Gap of an XYZ ferromagnet at its factorizing field on the Lieb lattice

Spins ½ sit on the Lieb lattice (each corner site has 4 neighbours; each edge site has 2 neighbours). H sums a term h over the bonds: P + Q, where P projects on 3|↑↑⟩ − 5|↓↓⟩ and Q on the singlet. Bound the least nonzero level Δ in the limit of large tori.

All bounds are rounded outwards (lower ones down, upper ones up). The percentage width comes from the printed bounds.

In Pauli matrices, h = 1/2 − (8/17)XX′ − (1/34)YY′ − (2/17)(Z + Z′). The two uniform products of |↑⟩ ± (√15/5)|↓⟩ have zero energy, and overlap by 1/4 per site. This H also governs the second moments of a random circuit of Haar gates on sites of dimension 4.

Upper bounds. Call one ground state's spin 0 and the orthogonal spin 1. Then h gives 01 the energy 16/17 and 11 the energy 2/17, with amplitude −1/17 for 01 ↔ 10 and −√15/17 for 01 ↔ 11. Waves of a few flips become orthogonal to both ground states on large tori. One flip spread evenly over all sites costs 8/3 × 15/17 = 40/17. The normalized uniform waves of one flip on corner sites, one flip on edge sites and two on bonds have the matrix [[64/17,−2√2/17,−2√15/17], [−2√2/17,32/17,−√30/17], [−2√15/17,−√30/17,66/17]], whose lowest level gives Δ ≤ 1.81. The best one-flip Bloch wave found gives Δ ≤ 1.87. Bloch waves of all configurations within 1, 2 moves of one flip (7, 23 per cell, 0.02 s) give 1.81, 1.80, and 95.7% of the best one's weight is on single flips. Allowing up to 5 moves gains nothing in the first 3 digits.

Lower bounds come from H² ≥ γH. In H², products of disjoint bonds are ≥ 0, and adjacent ones obey {h,h′} ≥ −c(h + h′), with c set by the worse parity sector of three spins:
on ↑↑↑, ↓↓↑, ↓↑↓, ↑↓↓: h + h′ = [[18,−15,0,−15], [−15,42,−17,0], [0,−17,34,−17], [−15,0,−17,42]]/34, {h,h′} = [[81,−195,255,−195], [−195,425,−357,257], [255,−357,289,−357], [−195,257,−357,425]]/578, c = 4/17
Also h² = h. So each bond is left with γ = 1 − 4 × 4/17, and Δ ≥ 1/17.

Knabe's argument squares the star of bonds at each site, which counts each adjacent pair once and each h² twice. The star of 4 at corner sites has gap ≥ 0.866 (a root of 289x³ − 1598x² + 2587x − 1230) and the star of 2 at edge sites has gap 13/17. Then each bond is left with γ = 0.866 + 13/17 − 1, and Δ ≥ 0.630.
The octagons of bonds have gap ≥ 1.13. Square each instead, with weight 1/2 so that no product is overcounted, correct the count of h², and pay c for the adjacent pairs left over. Then each bond is left with γ = 1 × 1.13 − 2 × 4/17, and Δ ≥ 0.659.

A semidefinite program instead splits H² − γH, sharing out its nearby products and each P and Q among clusters so that every cluster's operator is ≥ 0:
clusters added | shapes so far | unknown weights | Δ ≥ | seconds
three connected sites | 2 | 4 | 0.0588 | 0.02
a site with its neighbours and all their mutual bonds | 3 | 7 | 0.631 | 0.03
loops of 8 sites | 4 | 15 | 1.25 | 0.5
all connected sets of 4 | 6 | 27 | 1.25 | 0.5
all connected sets of 5 | 11 | 69 | 1.44 | 0.5
Without the products of disjoint bonds, the last row would give 0.634.

So 1.44 ≤ Δ ≤ 1.80, a width of 20% of the upper bound.